Does a sum of classical squares stay positive?

(a) On the line, with [x, p] = i, let H be the Weyl-ordered operator with the symbol h = (−x² + p² − 1)² + 2(xp)². Prove or refute the claim H ≥ 0, and enclose E₀, the infimum of ⟨H⟩.
(b) As in (a), with h = (−2x² + p² − 1)² + 2(xp)².
(c) As in (a), with h = (−3x² + p² − 1)² + 2(xp)².

Bounds are rounded outwards (lower ones down, upper ones up). Gaps and percentages come from the rounded numbers as printed.

(a) Expanded, h = x⁴ + p⁴ + 2x² − 2p² + 1. Weyl ordering turns x²p² into px²p − 1/2. So H = p⁴ − 2p² + x⁴ + 2x² + 1.

H is real, so take ψ real. Products are reduced by parts: ∫fψψ′ = −½∫f′ψ², ∫fψ′ψ″ = −½∫f′ψ′² and ∫fψψ″ = ∫(½f″ψ² − fψ′²).

The squares
  ‖ψ″ + (6/5)ψ‖² = ⟨p⁴ − (12/5)p² + 36/25⟩
  ‖x²ψ − (1/4)ψ‖² = ⟨x⁴ − (1/2)x² + 1/16⟩
  (2/5)‖ψ′ + (5/2)xψ‖² = ⟨(2/5)p² + (5/2)x² − 1⟩
add up to ⟨H − 199/400⟩, so E₀ ≥ 199/400 > 0.497.

Mixing xψ′ into the squares does better:
  ‖ψ″ + x²ψ + (141/100)xψ′ + (23/20)ψ‖² = ⟨p⁴ − (119/10000)px²p − (371/100)p² + x⁴ − (193/100)x² + 1701/1000⟩
  (119/10000)‖xψ′ − (15/119)ψ‖² = ⟨(119/10000)px²p + 201/119000⟩
  (171/100)‖ψ′ + (259/171)xψ‖² = ⟨(171/100)p² + (67081/17100)x² − 259/100⟩
  (61/8550)‖xψ‖² = ⟨(61/8550)x²⟩
These add up to ⟨H − 22459/11900⟩, so E₀ ≥ 22459/11900 > 1.887.

The state e^(−3x²/4) has ⟨p⁴⟩ = 27/16, ⟨p²⟩ = 3/4, ⟨x⁴⟩ = 1/3 and ⟨x²⟩ = 1/3, so E₀ ≤ 27/16 − 3/2 + 1/3 + 2/3 + 1 = 35/16 < 2.188.

The state (1 − 3x²/16)e^(−7x²/16) has ⟨p⁴⟩ = 214473/164608, ⟨p²⟩ = 7105/10288, ⟨x⁴⟩ = 1776/4501 and ⟨x²⟩ = 1660/4501, so E₀ ≤ 214473/164608 − 7105/5144 + 1776/4501 + 3320/4501 + 1 < 2.054.

So 1.887 ≤ E₀ ≤ 2.054, a gap of 8.3% of |E₀|. Numerically (uncertified) E₀ ≈ 2.0106. On the same scale the lower bounds 0.497 and 1.887 miss it by 75% and 6.1%, and the upper bounds 2.188 and 2.054 by 8.8% and 2.2%. The claim holds here. It can fail: the symbol x²p² gives px²p − 1/2, whose infimum is −1/4.

(b) Expanded, h = 4x⁴ − 2x²p² + p⁴ + 4x² − 2p² + 1. So H = p⁴ − 2px²p − 2p² + 4x⁴ + 4x² + 2.

The squares
  ‖ψ″ + x²ψ + (6/5)ψ‖² = ⟨p⁴ − 2px²p − (12/5)p² + x⁴ + (12/5)x² + 86/25⟩
  3‖x²ψ − (1/5)ψ‖² = ⟨3x⁴ − (6/5)x² + 3/25⟩
  (2/5)‖ψ′ + (5/2)xψ‖² = ⟨(2/5)p² + (5/2)x² − 1⟩
  (3/10)‖xψ‖² = ⟨(3/10)x²⟩
add up to ⟨H + 14/25⟩, so E₀ ≥ −14/25 = −0.56.

Mixing xψ′ into the squares does better:
  ‖ψ″ + 2x²ψ + (7/5)xψ′ + (37/30)ψ‖² = ⟨p⁴ − (51/25)px²p − (58/15)p² + 4x⁴ − (52/15)x² + 683/180⟩
  (1/25)‖xψ′ + (1/6)ψ‖² = ⟨(1/25)px²p − 1/180⟩
  (28/15)‖ψ′ + 2xψ‖² = ⟨(28/15)p² + (112/15)x² − 56/15⟩
These add up to ⟨H − 35/18⟩, so E₀ ≥ 35/18 > 1.94.

The state e^(−x²) has ⟨p⁴⟩ = 3, ⟨px²p⟩ = 3/4, ⟨p²⟩ = 1, ⟨x⁴⟩ = 3/16 and ⟨x²⟩ = 1/4, so E₀ ≤ 3 − 3/2 − 2 + 3/4 + 1 + 2 = 13/4 = 3.25.

The state (1 − x²/4)e^(−x²/2) has ⟨p⁴⟩ = 131/68, ⟨px²p⟩ = 59/68, ⟨p²⟩ = 29/34, ⟨x⁴⟩ = 19/68 and ⟨x²⟩ = 31/102, so E₀ ≤ 131/68 − 59/34 − 29/17 + 19/17 + 62/51 + 2 = 575/204 < 2.82.

So 1.94 ≤ E₀ ≤ 2.82, a gap of 36% of |E₀|. Numerically (uncertified) E₀ ≈ 2.460. On the same scale the lower bounds −0.56 and 1.94 miss it by 123% and 21%, and the upper bounds 3.25 and 2.82 by 32% and 15%. The claim holds here.

(c) Expanded, h = 9x⁴ − 4x²p² + p⁴ + 6x² − 2p² + 1. So H = p⁴ − 4px²p − 2p² + 9x⁴ + 6x² + 3.

The squares
  ‖ψ″ + 2x²ψ + (7/6)ψ‖² = ⟨p⁴ − 4px²p − (7/3)p² + 4x⁴ + (14/3)x² + 193/36⟩
  5‖x²ψ − (1/6)ψ‖² = ⟨5x⁴ − (5/3)x² + 5/36⟩
  (1/3)‖ψ′ + 3xψ‖² = ⟨(1/3)p² + 3x² − 1⟩
add up to ⟨H + 3/2⟩, so E₀ ≥ −3/2 = −1.5.

Mixing xψ′ into the squares does better:
  ‖ψ″ + 3x²ψ + (7/5)xψ′ + (13/10)ψ‖² = ⟨p⁴ − (101/25)px²p − 4p² + 9x⁴ − (24/5)x² + 587/100⟩
  (1/25)‖xψ′ − (1/2)ψ‖² = ⟨(1/25)px²p + 3/100⟩
  2‖ψ′ + (23/10)xψ‖² = ⟨2p² + (529/50)x² − 23/5⟩
  (11/50)‖xψ‖² = ⟨(11/50)x²⟩
These add up to ⟨H − 17/10⟩, so E₀ ≥ 17/10 = 1.7.

The state e^(−x²) has ⟨p⁴⟩ = 3, ⟨px²p⟩ = 3/4, ⟨p²⟩ = 1, ⟨x⁴⟩ = 3/16 and ⟨x²⟩ = 1/4, so E₀ ≤ 3 − 3 − 2 + 27/16 + 3/2 + 3 = 67/16 < 4.19.

The state (1 − x²/3)e^(−2x²/3) has ⟨p⁴⟩ = 524/153, ⟨px²p⟩ = 59/68, ⟨p²⟩ = 58/51, ⟨x⁴⟩ = 171/1088 and ⟨x²⟩ = 31/136, so E₀ ≤ 524/153 − 59/17 − 116/51 + 1539/1088 + 93/68 + 3 = 33899/9792 < 3.47.

So 1.70 ≤ E₀ ≤ 3.47, a gap of 64% of |E₀|. Numerically (uncertified) E₀ ≈ 2.754. On the same scale the lower bounds −1.50 and 1.70 miss it by 154% and 38%, and the upper bounds 4.19 and 3.47 by 52% and 26%. The claim holds here.